Free energy of the Blume–Capel model on the NiAs net

The infinite NiAs net has sites A, B, C and D in each cell (x,y,z). The bonds are A–B, A–B(1,0,0), A–B(0,1,0), A–D(0,0,−1), A–D(1,0,−1), A–D(0,1,−1), B–C, B–C(1,0,0), B–C(0,1,0), C–D, C–D(−1,0,0), C–D(0,−1,0) and their translates, where a bare letter means cell 0. Each site has a spin σ = +1, 0 or −1. The Boltzmann weight has a factor 2^(σᵢσⱼ) for each bond and (1/8)^(σᵢ²) for each site. Z sums these weights on a box of N sites with free boundaries. Bound p = lim (ln Z)/N, which is −βf per site.

Bounds are rounded outwards (lower ones down, upper ones up), and the gaps between them come from the printed numbers.

Give the states +, 0, − independent probabilities (1/10, 4/5, 1/10) on every site. By Gibbs–Bogoliubov, p is at least any state's entropy plus its mean log weight, here 0.6390 + (1/5) ln(1/8), so p ≥ 0.2231.

Order the sites by z, then y, then x, then letter, and write the weight as a product of one factor W per site, which depends on that site and on a few earlier ones, its shield. Summing over the last site turns its W into a number R(shield), and so on backwards, so each site multiplies Z by between min R and max R. Moving a positive factor from some sites in one W to their translates in another leaves p unchanged, and can make R more even. Each site is numbered 0, and its shield 1, 2, … is the first k of its list, but always includes those before the semicolon, with which it interacts.
A: D(0,1,−1), D(1,0,−1), D(0,0,−1); A(−1,0,0), A(1,−1,0), A(0,−1,0), D(1,−1,0)
B: A, A(−1,0,0), A(0,−1,0); D(−1,0,0), D(1,−1,0), D(0,−1,0), B(−1,0,0)
C: B, D(−1,0,0), B(−1,0,0), D(0,−1,0), B(0,−1,0); D(1,−1,0), B(1,−1,0)
D: C; D(1,−1,0), B, D(−1,0,0), D(0,−1,0), B(1,−1,0), A
Shield states are listed up to reversing all spins.

With nothing moved, only the sites that interact with site 0 matter.
A: W = 2^(σ₀σ₁ + σ₀σ₂ + σ₀σ₃) · (1/8)^(σ₀²), so R(+++) = 2 + 1/64 = 129/64, R(++0) = R(+0+) = R(0++) = 1/2 + 1 + 1/32 = 49/32, R(+0−) = R(+−0) = R(0+−) = R(000) = 2×1/8 + 1 = 5/4, and otherwise R = 21/16.
B: W = 2^(σ₀σ₁ + σ₀σ₂ + σ₀σ₃) · (1/8)^(σ₀²), so R(+++) = 2 + 1/64 = 129/64, R(++0) = R(+0+) = R(0++) = 1/2 + 1 + 1/32 = 49/32, R(+0−) = R(+−0) = R(0+−) = R(000) = 2×1/8 + 1 = 5/4, and otherwise R = 21/16.
C: W = 2^(σ₀σ₁ + σ₀σ₂ + σ₀σ₃ + σ₀σ₄ + σ₀σ₅) · (1/8)^(σ₀²). The 122 sums run from R(++0−−) = 2×1/8 + 1 = 5/4 to R(+++++) = 4 + 1 + 1/256 = 1281/256.
D: W = 2^(σ₀σ₁) · (1/8)^(σ₀²), so R(+) = 1/4 + 1 + 1/16 = 21/16, R(0) = 2×1/8 + 1 = 5/4.
Hence 5/4 × 5/4 × 5/4 × 5/4 ≤ e^(4p) ≤ 129/64 × 129/64 × 1281/256 × 21/16, and 0.223 ≤ p ≤ 0.822.

At k = 3, move factors from 2,3 of C to 0,3 of D; 2,4 of C to 0,2 of D and 4,5 of C to 0,3 of D.
A: W = 2^(σ₀σ₁ + σ₀σ₂ + σ₀σ₃) · (1/8)^(σ₀²), so R(+++) = 2 + 1/64 = 129/64, R(++0) = R(+0+) = R(0++) = 1/2 + 1 + 1/32 = 49/32, R(+0−) = R(+−0) = R(0+−) = R(000) = 2×1/8 + 1 = 5/4, and otherwise R = 21/16.
B: W = 2^(σ₀σ₁ + σ₀σ₂ + σ₀σ₃) · (1/8)^(σ₀²), so R(+++) = 2 + 1/64 = 129/64, R(++0) = R(+0+) = R(0++) = 1/2 + 1 + 1/32 = 49/32, R(+0−) = R(+−0) = R(0+−) = R(000) = 2×1/8 + 1 = 5/4, and otherwise R = 21/16.
C: W = 2^(σ₀σ₁ + σ₀σ₂ + σ₀σ₃ + σ₀σ₄ + σ₀σ₅) · (1/8)^(σ₀²) · (4/5)^(σ₂σ₃ + σ₂σ₄ + σ₄σ₅). The 122 sums run from R(+−0−−) = 0.0200 + 0.6400 + 0.3200 = 0.9800 to R(++−−+) = 0.488 + 1.953 + 0.122 = 2.563.
D: W = 2^(σ₀σ₁) · (1/8)^(σ₀²) · (5/4)^(σ₀σ₂ + 2σ₀σ₃), so R(+++) = 0.488 + 1 + 0.032 = 1.520, R(++0) = R(+−+) = 1.363, R(++−) = R(+−0) = 1.278, R(+0+) = 1.431, R(+00) = 1.313, R(+0−) = 1.258, R(+−−) = 1.250, R(0++) = 1.308, R(0+0) = R(0+−) = 1.256, R(00+) = 1.275, R(000) = 2×0.125 + 1 = 1.250.
Hence, rounding outwards, 5/4 × 5/4 × 0.9800 × 1.250 ≤ e^(4p) ≤ 129/64 × 129/64 × 2.564 × 1.521, and 0.162 ≤ p ≤ 0.691.

Next, arbitrary moved factors are optimized for each side separately, the lower one by a local search. The upper bound is then the Markov entropy decomposition, which replaces the entropy per site by that of a site given its shield. Gaps are relative to Δ = p + 0.2877, the gain over uniformly random states, which is 0.558 at the midpoint of the best bounds.
k | shield states | p ≥ | p ≤ | gap/Δ | time
1 | 152 | 0.225 | 0.450 | 40% | 0.2 s
2 | 155 | 0.227 | 0.399 | 31% | 0.3 s
3 | 164 | 0.227 | 0.375 | 27% | 0.3 s
4 | 245 | 0.229 | 0.351 | 22% | 0.4 s
5 | 488 | 0.236 | 0.335 | 18% | 0.7 s
6 | 1,460 | 0.238 | 0.319 | 15% | 2 s
7 | 4,376 | 0.238 | 0.303 | 12% | 10 s

The Bethe approximation, 0.2607, is not excluded by the bounds. At k = 5, the upper bound is 0.822 with nothing moved, 0.450 with one-site factors, 0.336 with pairs and 0.335 with triples, as with all factors.

The local distribution that attains the k = 7 upper bound has, uncertified, ⟨σᵢσⱼ⟩ = 0.196 and ⟨σᵢ²⟩ = 0.408, against 0 and 0.200 in the product state. With the weight (1/8)^(σᵢ²) changed to w^(σᵢ²), w = 1/16 gives p ≤ 0.134 and w = 1/4 gives p ≤ 0.779. As p is convex in ln w, with slope ⟨σᵢ²⟩, chords to p ≥ 0.238 prove 0.15 ≤ ⟨σᵢ²⟩ ≤ 0.79, averaged over sites.